The three lowest ¹D° levels of C⁴⁺, with all forces screened at κ = 0.02

Two electrons move in continuous space around a fixed nucleus of charge 6. In atomic units,
H = p₁²/2 + p₂²/2 − 6exp(−0.02r₁)/r₁ − 6exp(−0.02r₂)/r₂ + exp(−0.02r₁₂)/r₁₂.
The ¹D° sector has L = 2, odd parity and symmetry in the positions of 1 and 2. It has no s orbitals, so its continuum starts at E∞, the screened 2p energy of C⁵⁺. Enclose its lowest levels E₁ ≤ E₂ ≤ E₃, relative to the binding energies Bₖ = E∞ − Eₖ, taking the bound on E₄ from a homotopy.

Bounds and the final ranges are rounded outwards (lower ends down, upper ends up), but Ritz values along the path to the nearest. Gaps, shortfalls and margins come from the printed numbers, unless stated otherwise.

The start. Dropping exp(−0.02r₁₂)/r₁₂ leaves H(0), two electrons in −6exp(−0.02r)/r. Counting nodes in interval arithmetic gives −4.380993437 ≤ E∞ ≤ −4.380993436. Every other orbital with l ≥ 1 lies above −1.9, and twice that exceeds E∞, so below E∞ one electron stays in 2p. Screening raises a level by between 0 and 0.12:
orbital | Coulomb | screened ≥ | Coulomb + 0.12
3d | −2.0000 | −1.8821 | −1.8800
4d | −1.1250 | −1.0092 | −1.0050
5d | −0.7200 | −0.6067 | −0.6000
6d | −0.5000 | −0.3897 | −0.3800
7d | −0.3673 | −0.2604 | −0.2473
8d | −0.2813 | −0.1781 | −0.1613
9d | −0.2222 | −0.1232 | −0.1022
10d | −0.1800 | −0.0853 | −0.0600
11d | −0.1488 | −0.0587 | −0.0288
Adding E∞, the lowest ¹D° levels of H(0) are at least −6.2631 (2p3d), −5.3902 (2p4d), −4.9877 (2p5d), −4.7707 (2p6d), −4.6414 (2p7d), −4.5591 (2p8d), −4.5042 (2p9d), −4.4663 (2p10d) and −4.4397 (2p11d).

The homotopy. H(t) = H(0) + t exp(−0.02r₁₂)/r₁₂ increases with t, so a lower bound on a level holds for all later t. Each step picks a t at which level j is still under the known bound ρ on level j + 1, and bounds level j by Temple's inequality, Eⱼ ≥ ⟨H⟩ − σ²/(ρ − ⟨H⟩), for a function of 165 terms with variance σ². It starts from H(0)'s level 7, and rounds each bound down:
t | known | ⟨H(t)⟩ | σ² | new
0.845 | E₇ ≥ −4.5042 | −4.50478 | 3.58e-7 | E₆ ≥ −4.5054
1 | E₆ ≥ −4.5054 | −4.55365 | 6.72e-7 | E₅ ≥ −4.5537
1 | E₅ ≥ −4.5537 | −4.64315 | 2.10e-4 | E₄ ≥ −4.6455
So the index falls from 7 to 4, and that level's Ritz value at t = 1 is −4.6455.

The lowest Ritz values along the path, in the homotopy's space of 165 terms:
t | E₁ | E₂ | E₃ | E₄ | E₅
0 | −6.2631 | −5.3901 | −4.9876 | −4.7706 | −4.6414
0.25 | −6.1296 | −5.3125 | −4.9383 | −4.7373 | −4.6179
0.5 | −5.9993 | −5.2374 | −4.8909 | −4.7053 | −4.5954
0.75 | −5.8722 | −5.1650 | −4.8452 | −4.6747 | −4.5740
1 | −5.7485 | −5.0951 | −4.8015 | −4.6455 | −4.5537

Temple and Lehmann. Take the bound on E₄ as ρ = −4.6455. No level lies between E₃ and ρ, so (H − E₃)(H + 4.6455) ≥ 0. Any ψ with ⟨H⟩ < −4.6455 and variance σ² then gives E₃ ≥ ⟨H⟩ − σ²/(−4.6455 − ⟨H⟩). Temple's bound uses the third Rayleigh–Ritz function, and Lehmann's the function that maximizes the right-hand side, among
ψ = [Aw₂P(Ω) + Aw₁P(Ω − 2)] exp(−3r₁ − 1.3r₂) + Aw₂P(Ω − 2) exp(−4.5r₁ − 4.5r₂) + (1 ↔ 2),
where wⱼ = xⱼ + iyⱼ, A = w₁z₂ − z₁w₂, and each P(n) is any polynomial of degree n in r₁, r₂, r₁₂ (absent for n < 0). The table gives the Ritz upper bound, that function's variance, the two lower bounds, and the gap from Lehmann to Ritz.
Ω | terms | Ritz | σ² | Temple | Lehmann | gap/B₃ | seconds
1 | 4 | −2.47 | 4.05 | – | – | – | 0.07
2 | 12 | −4.708 | 0.141 | −7.0 | −5.11 | 0.96 | 0.3
3 | 28 | −4.791 | 0.0266 | −4.98 | −4.820 | 0.069 | 0.5
4 | 55 | −4.8007 | 0.00331 | −4.823 | −4.8021 | 0.0033 | 0.8
5 | 96 | −4.801454 | 2.86e-4 | −4.8033 | −4.801546 | 2.2e-4 | 2
6 | 154 | −4.8014970 | 1.48e-5 | −4.801592 | −4.8015012 | 1.0e-5 | 4
Up to Ω = 1 the Ritz value exceeds −4.6455, so no lower bound is given. Interval arithmetic certifies −4.8015012 ≤ E₃ ≤ −4.8014970, and the upper bound gives the scale B₃ ≈ 0.4205.

A certificate of 10 terms:
ψ = (1 + 0.144r₁₂ − 0.416r₂² − 0.096r₂r₁₂ + 0.0821r₂³ + 0.0141r₂²r₁₂) Aw₂ exp(−3r₁ − 1.3r₂) + (−0.127 + 0.0377r₂) Aw₁ exp(−3r₁ − 1.3r₂) + (2.2r₂ + 2.22r₁) Aw₂ exp(−4.5r₁ − 4.5r₂) + (1 ↔ 2)
has ⟨H⟩ ≈ −4.7876 and σ² ≈ 0.00506. Subtracting 0.00506/0.1421 gives E₃ ≥ −4.824, which is 0.054 B₃ short of the upper bound. Refitting without each term in turn, with unrounded coefficients, multiplies the shortfall by 11, 1.8, 13, 1.8, 14, 1.6, 1.6, 1.4, 1.7, 1.6.

What mattered for E₃. With the space at Ω = 5 restricted in one way at a time, the unrounded bounds lie this far from the unrounded Ritz value at Ω = 6, in units of B₃:
restriction | terms | Ritz above | Lehmann below
full space | 96 | 1.0e-4 | 1.2e-4
without exp(−4.5r₁ − 4.5r₂) | 76 | 2.6e-4 | 4.0e-4
no r₁₂ in P | 41 | 6.4e-4 | 0.021
even powers of r₁₂ in P | 60 | 1.6e-4 | 0.0062
P linear in r₁₂ | 68 | 1.0e-4 | 4.5e-4
P quadratic in r₁₂ | 84 | 1.0e-4 | 1.3e-4
only the factor Aw₂ | 76 | 1.2e-4 | 1.9e-4

Level 2. The lower bound on E₃, rounded down, now serves as ρ = −4.802, with
ψ = [Aw₂P(Ω) + Aw₁P(Ω − 2)] exp(−3r₁ − 1.6r₂) + Aw₂P(Ω − 2) exp(−4.5r₁ − 4.5r₂) + (1 ↔ 2).
Ω | terms | Ritz | σ² | Temple | Lehmann | gap/B₂ | seconds
1 | 4 | −5.01 | 0.0826 | −5.41 | −5.39 | 0.53 | 0.09
2 | 12 | −5.088 | 0.0184 | −5.153 | −5.106 | 0.025 | 0.3
3 | 28 | −5.09479 | 0.00142 | −5.0997 | −5.09540 | 8.5e-4 | 0.5
4 | 55 | −5.095064 | 9.04e-5 | −5.09538 | −5.095120 | 7.8e-5 | 0.9
5 | 96 | −5.0950748 | 3.41e-6 | −5.095087 | −5.0950795 | 6.6e-6 | 3
6 | 154 | −5.09507504 | 2.50e-7 | −5.09507590 | −5.09507551 | 6.6e-7 | 5
At Ω = 2, by the unrounded values, Lehmann gives up about 0.0049 in ⟨H⟩ to cut σ² from 0.0184 to 0.00618. So −5.09507551 ≤ E₂ ≤ −5.09507504, and the upper bound gives the scale B₂ ≈ 0.7141.

A certificate of 9 terms:
ψ = (1 − 0.41r₂ + 0.095r₁₂ + 0.062r₂² − 0.0033r₁r₂ − 0.038r₂r₁₂ + 0.0064r₁r₁₂ − 0.036r₂³ − 0.00091r₁r₂r₁₂) Aw₂ exp(−3r₁ − 1.6r₂) + (1 ↔ 2)
has ⟨H⟩ ≈ −5.09394 and σ² ≈ 0.00116. Subtracting 0.00116/0.29194 gives E₂ ≥ −5.0980, which is 0.0041 B₂ short of the upper bound. Refitted without each term in turn, the shortfall grows by factors of 51, 9.1, 5.2, 1.4, 1.0, 4.8, 1.1, 5.4, 1.0.

Where the slack in E₂ is. By quadrature, each range of the larger distance holds these shares of the Ritz function's probability and variance:
max(r₁, r₂) | probability at Ω = 5 | σ² at Ω = 2 | σ² at Ω = 5
below 0.3 | < 0.1% | 4.6% | 15.4%
0.3 to 1 | 2.3% | 53.1% | 29.5%
1 to 4 | 42.6% | 33.6% | 45.0%
4 to 10 | 55.1% | 8.7% | 9.0%
above 10 | < 0.1% | < 0.1% | 1.1%

Level 1. The lower bound on E₂, rounded down, now serves as ρ = −5.096, with
ψ = [Aw₂P(Ω) + Aw₁P(Ω − 2)] exp(−3r₁ − 2.2r₂) + Aw₂P(Ω − 2) exp(−4.5r₁ − 4.5r₂) + (1 ↔ 2).
Ω | terms | Ritz | σ² | Temple | Lehmann | gap/B₁ | seconds
0 | 1 | −5.66 | 0.150 | −5.93 | −5.93 | 0.20 | 0.08
1 | 4 | −5.741 | 0.0208 | −5.774 | −5.757 | 0.012 | 0.1
2 | 12 | −5.74822 | 0.00169 | −5.7509 | −5.74886 | 4.7e-4 | 0.5
3 | 28 | −5.748462 | 9.85e-5 | −5.74862 | −5.748511 | 3.6e-5 | 0.9
4 | 55 | −5.7484705 | 5.66e-6 | −5.7484792 | −5.7484768 | 4.6e-6 | 2
5 | 96 | −5.74847070 | 7.90e-7 | −5.7484720 | −5.74847161 | 6.7e-7 | 4
So −5.74847161 ≤ E₁ ≤ −5.74847070, and the upper bound gives the scale B₁ ≈ 1.367.

A certificate of 8 terms:
ψ = (1 + 0.36r₂ + 0.14r₁₂ − 0.049r₁r₂ + 0.051r₁r₁₂ − 0.014r₁₂² + 0.051r₂³) Aw₂ exp(−3r₁ − 2.2r₂) + (−0.011r₂) Aw₁ exp(−3r₁ − 2.2r₂) + (1 ↔ 2)
has ⟨H⟩ ≈ −5.748322 and σ² ≈ 7.02e-4. Subtracting 7.02e-4/0.652322 gives E₁ ≥ −5.74940, which is 6.8e-4 B₁ short of the upper bound. Refitted without each term in turn, the shortfall grows by factors of 90, 17, 5.4, 1.7, 1.8, 1.4, 7.1, 1.1.

Uncertified moments of three trial functions for E₁, where a cusp is the mean logarithmic slope of ψ/A at contact:
function | Ritz, Ω = 2 | Lehmann, Ω = 2 | Ritz, Ω = 5
⟨r₁⟩ = ⟨r₂⟩ | 1.405 | 1.383 | 1.409
⟨r₁₂⟩ | 2.231 | 2.191 | 2.238
⟨1/r₁₂⟩ | 0.5087 | 0.5167 | 0.5079
cusp in r₁ (Kato's value: −3) | −3.005 | −3.002 | −2.999

What the starting level buys:
start at t = 0 | steps in t | E₄ ≥ | margin over E₃'s upper bound, in B₃
E₄ ≥ −4.7707 | none | −4.7707 | 0.073
E₅ ≥ −4.6414 | 1 | −4.6458 | 0.37
E₆ ≥ −4.5591 | 0.92, 1 | −4.6456 | 0.37
E₇ ≥ −4.5042 | 0.845, 1, 1 | −4.6455 | 0.37
E₈ ≥ −4.4663 | 0.785, 1, 1, 1 | −4.6455 | 0.37
E₉ ≥ −4.4397 | 0.74, 1, 1, 1, 1 | −4.6455 | 0.37

What follows. One unit of energy is about 27.211 eV, and the approximate values come from the lower ends. The last 2 columns show how far each lower bound falls short of the best upper one, divided by that level's scale.
k | Bₖ | ≈ Bₖ in eV | H(0) | Lehmann
1 | 1.36747726 to 1.36747818 | 37.2 | 0.38 | 6.7e-7
2 | 0.71408160 to 0.71408208 | 19.4 | 0.41 | 6.6e-7
3 | 0.4205035 to 0.4205078 | 11.4 | 0.44 | 1.0e-5
The fourth ¹D° level is bound by at most 0.27.